The transverse-field Ising model on a polyhedron of 14 triangles and 2 quadrilaterals, at Γ = 2

With Pauli matrices on 11 sites, H = C − Γ Σ Xᵢ and C = Σ J ZᵢZⱼ over 25 bonds:
J = 1 on the path 1–2–…–11, 1–6, 1–7, 2–4, 2–5, 2–7, 3–7, 3–9, 4–9, 4–10, 5–11, 6–8, 6–11, 7–9, 8–11, 9–11
Bound the lowest energy E₀.

Bounds are rounded outwards (lower ones down, upper ones up), and the values g(b) are rounded down before they are summed. Errors come from the printed bounds.

C is least, −11, in 6 configurations, such as {1,3,5,8,10} down, which frustrates 2–4, 2–7, 4–9, 6–7, 6–11, 7–9, 9–11. So −11 − 11×2 = −33 ≤ E₀ ≤ −22, the energy with every X = 1. Give each site half of its bonds' energy, of size at most ½Σ|J|. Xᵢ anticommutes with that, so E₀ ≥ −2×√(2² + 1.5²) − 3×√(2² + 2²) − 4×√(2² + 2.5²) − 2×√(2² + 3²) ≥ −33.503. That ignores frustration. Sharing out only 0.4C, and bounding the rest by C's minimum, E₀ ≥ −0.6×11 − 2×√(2² + 0.6²) − 3×√(2² + 0.8²) − 4×√(2² + 1²) − 2×√(2² + 1.2²) ≥ −30.848.

No off-diagonal element is positive, so E₀ ≥ min Hψ/ψ over configurations, for any ψ > 0 (Barta). Take ψ = r^(C/2) with r = 0.832. If flipping site i raises C by 2bᵢ, then Hψ/ψ = Σ g(bᵢ) with g(b) = −b/2 − 2×0.832ᵇ, which is at least −3.664 at b = 6, −3.298 at 5, −2.959 at 4, −2.652 at 3, −2.385 at 2, −2.164 at 1, −2 at 0, −1.904 at −1, −1.89 at −2, −1.973 at −3, −2.174 at −4, −2.517 at −5, −3.03 at −6. The worst configuration at each value of C:
C | configurations | down spins of the worst | Hψ/ψ
−11 | 6 | {1,3,5,8,10} | 3g(4) + 2g(3) + 4g(1) + 2g(0) ≥ −26.837
−9 | 52 | {2,6,9,10} | 2g(5) + g(4) + 4g(1) + 4g(0) ≥ −26.211
−7 | 136 | {2,6,9} | g(6) + 2g(5) + g(1) + 4g(0) + 3g(−1) ≥ −26.136
−5 | 248 | {1,3,5,8} | 3g(4) + g(3) + 2g(1) + g(0) + 2g(−1) + g(−2) + g(−3) ≥ −25.528
−3 | 338 | {1,3,5,10} | 2g(4) + 2g(3) + 2g(1) + 2g(−1) + 2g(−2) + g(−4) ≥ −25.312
−1 | 336 | {2,6,10} | 2g(5) + g(3) + g(1) + g(0) + 2g(−1) + 3g(−2) + g(−4) ≥ −25.064
1 | 298 | {1,4,7} | g(5) + g(4) + 2g(1) + g(0) + 2g(−1) + 3g(−2) + g(−5) ≥ −24.58
3 | 228 | {4,7} | g(6) + g(5) + g(0) + 3g(−1) + 3g(−2) + g(−3) + g(−5) ≥ −24.834
5 | 154 | {2,6} | 2g(5) + g(1) + g(0) + 3g(−2) + 3g(−3) + g(−6) ≥ −25.379
7 | 116 | {2,7} | g(4) + g(3) + g(1) + g(0) + 2g(−2) + 3g(−3) + g(−4) + g(−5) ≥ −24.165
9 | 70 | {2,4} | 2g(3) + 2g(0) + 2g(−1) + 3g(−4) + 2g(−5) ≥ −24.668
11 | 32 | {1,5} | g(4) + g(3) + 2g(−1) + 3g(−3) + 3g(−4) + g(−6) ≥ −24.89
13 | 14 | {7} | g(6) + g(−1) + 2g(−2) + 3g(−3) + 2g(−4) + 2g(−5) ≥ −24.649
15 | 8 | {2} | g(5) + g(−1) + 2g(−2) + 2g(−3) + 2g(−4) + 2g(−5) + g(−6) ≥ −25.34
17 | 6 | {5} | g(4) + 6g(−3) + 2g(−4) + 2g(−6) ≥ −25.205
19 | 4 | {1} | g(3) + 3g(−3) + 4g(−4) + 2g(−5) + g(−6) ≥ −25.331
25 | 2 | {} | 2g(−3) + 3g(−4) + 4g(−5) + 2g(−6) ≥ −26.596
So Barta's bound is E₀ ≥ −26.837.

The eigenvector certifies −24.41080 ≤ E₀ ≤ −24.41079. It has mean X ≈ 0.91, and weight ≈ 0.035 on the 6 minima of C. Optimized Barta and Rayleigh bounds, with sizes counted after symmetry, and errors from that upper end relative to the 2.41079 that it gains below −22:
  log ψ ∝ C (1 parameter): −26.813 (99.6%) and −24.335 (3.1%)
  a weight per bond (8 parameters): −26.382 (82%) and −24.344 (2.8%)
  + ZᵢZⱼ at distance 2 (19 parameters, 0.1 s): −24.726 (13%) and −24.4092 (0.066%)
  + all ZᵢZⱼ (20 parameters): −24.725 (13%) and −24.4092 (0.066%)
  + any function of each bᵢ (32 parameters, 0.2 s): −24.511 (4.2%) and −24.41046 (0.014%)
Minimizing ⟨H⟩ subject only to ⟨O†O⟩ ≥ 0 needs no enumeration. It gives −24.611 (8.3%; 65 moments) with O spanned by 1 and single Paulis, −24.611 (8.3%; 179 moments) with bond ZZ too and −24.422 (0.46%; 1375 moments, 2 s) with all bond strings.

The two simple lower bounds at other fields, each retuned, with wC shared out among the sites and the rest bounded by C's minimum:
Γ | w | anticommutation ≥ | r | Barta ≥ | E₀ ≤
0.25 | 0.05 | −13.49 | 0.581 | −12.27 | −11.53
1 | 0.2 | −20.93 | 0.749 | −17.79 | −15.29
3 | 0.6 | −40.78 | 0.8731 | −36.71 | −34.71
10 | 1 | −112.93 | 0.954 | −111.41 | −110.58